Random isotopes in a harmonic triangular tube: the zero-point energy

Atoms of mass 1 on the infinite triangular tube (three legs, joined by a triangle of rungs at every step) have one displacement x each. A site has 2 leg bonds and 2 rung bonds. A bond costs ½K(x_i − x_j)², with K = 1 (leg) and 1 (rung), and each site has a tether ½x². Independently, with probability 1/5, each atom has its mass multiplied by 3.
Bound the quantum ground-state energy per atom, e, with ħ = 1.

Bounds and ranges, including those in percent, are rounded outwards (lower ends down, upper ends up). Gaps and other percentages come from the printed bounds.

Let ξ = 1 or 1/3 be the factor on an atom's inverse mass, so that ξ_k = ⟨ξᵏ⟩ = 13/15, 37/45, 109/135, 65/81, 973/1215. With D the force-constant matrix in mass-weighted coordinates, e = ½ tr √D per atom. This is 1.090272 to 1.090273 if every ξ = 1, and 0.629469 to 0.629470 if every ξ = 1/3. It is jointly concave in the ξ's and, as a trace norm, jointly convex in their square roots. By Jensen's inequality, the uniform crystal with ξ = 13/15 gives e ≤ 1.0150, and that with ξ = 0.838 ≤ ⟨√ξ⟩² gives e ≥ 0.9980. The latter is also the energy of two pure domains, up to rounding.

At most μ₀ = 1 mode per atom can have ω > 0. The moments μ_k = tr Dᵏ per atom are sums over closed walks on the atoms. Staying has the weight 5/m, and stepping along a bond −K/m. Using one atom j times brings a factor ξ_j:
μ₁ = 5ξ₁ = 13/3
μ₂ = 25ξ₂ + 4ξ₁² = 23.56
μ₃ = 125ξ₃ + 60ξ₁ξ₂ − 2ξ₁³ = 160177/1125
μ₄ = 625ξ₄ + 400ξ₁ξ₃ + 204ξ₂² − 16ξ₁²ξ₂ + 8ξ₁⁴ = 5141197/5625
μ₅ = 3125ξ₅ + 2500ξ₁ξ₄ + 2600ξ₂ξ₃ + 50ξ₁²ξ₃ + 40ξ₁ξ₂² + 180ξ₁³ξ₂ − 20ξ₁⁵ = 34355449/5625

Now 2e sums ω over the modes, and μ_k sums ω²ᵏ. By Hölder's inequality, e ≤ ½√(μ₀μ₁) ≤ 1.0409 and e ≥ ½√(μ₁³/μ₂) ≥ 0.9292. Polynomials that are nonnegative for ω ≥ 0 and have no odd power beyond ω, summed over the modes, do better:
(ω − 1.5)²(ω − 2.5)²(ω² + 8ω + 19.75) = ω⁶ − 20.75ω⁴ + 238.1875ω² − 480ω + 277.734375 ≥ 0, so 960e ≤ 277.734375μ₀ + 238.1875μ₁ − 20.75μ₂ + μ₃, or e ≤ 1.0036.
ω(ω − 2)²(ω − 2.5)²(404ω³ + 3636ω² + 11821ω + 14580) = 404ω⁸ − 8682ω⁶ + 72845.25ω⁴ − 360575ω² + 364500ω ≥ 0, so 729000e ≥ 360575μ₁ − 72845.25μ₂ + 8682μ₃ − 404μ₄, or e ≥ 0.9782.

Such polynomials with n double roots need the moments up to μ_2n, and the best roots are Gauss nodes. The moments are exact, from an expansion in the fluctuations of ξ with the listed number of terms.
n | μ_2n/μ_(2n−1) | terms | e ≥ | e ≤ | gap/upper bound | seconds from n − 1 to n
2 | 6.42 | 332 | 0.9812 | 1.0034 | 2.2% | 0.002
3 | 6.88 | 1648 | 0.9941 | 0.9995 | 0.54% | 0.004
4 | 7.14 | 7348 | 0.99720 | 0.99887 | 0.17% | 0.01
5 | 7.30 | 29730 | 0.99822 | 0.99874 | 0.052% | 0.05
6 | 7.41 | 115742 | 0.998548 | 0.998703 | 0.016% | 0.2
8 | 7.53 | 1581870 | 0.998677 | 0.998694 | 0.0017% | 4
In all, 0.998677 ≤ e ≤ 0.998694.

The random mixture lies 0.056% to 0.059% above two pure domains, so zero-point motion strictly favours demixing. At other probabilities, with n = 7:
probability | μ₁ | μ₂ | e ≥ | e ≤ | excess over domains
0.1 | 14/3 | 5909/225 | 1.044496 | 1.044523 | 0.029% to 0.032%
0.25 | 25/6 | 200/9 | 0.975694 | 0.975753 | 0.063% to 0.070%
0.5 | 10/3 | 47/3 | 0.860645 | 0.860765 | 0.08% to 0.11%
0.75 | 2.5 | 28/3 | 0.745191 | 0.745333 | 0.06% to 0.09%
0.9 | 2 | 5.64 | 0.675721 | 0.675869 | 0.02% to 0.05%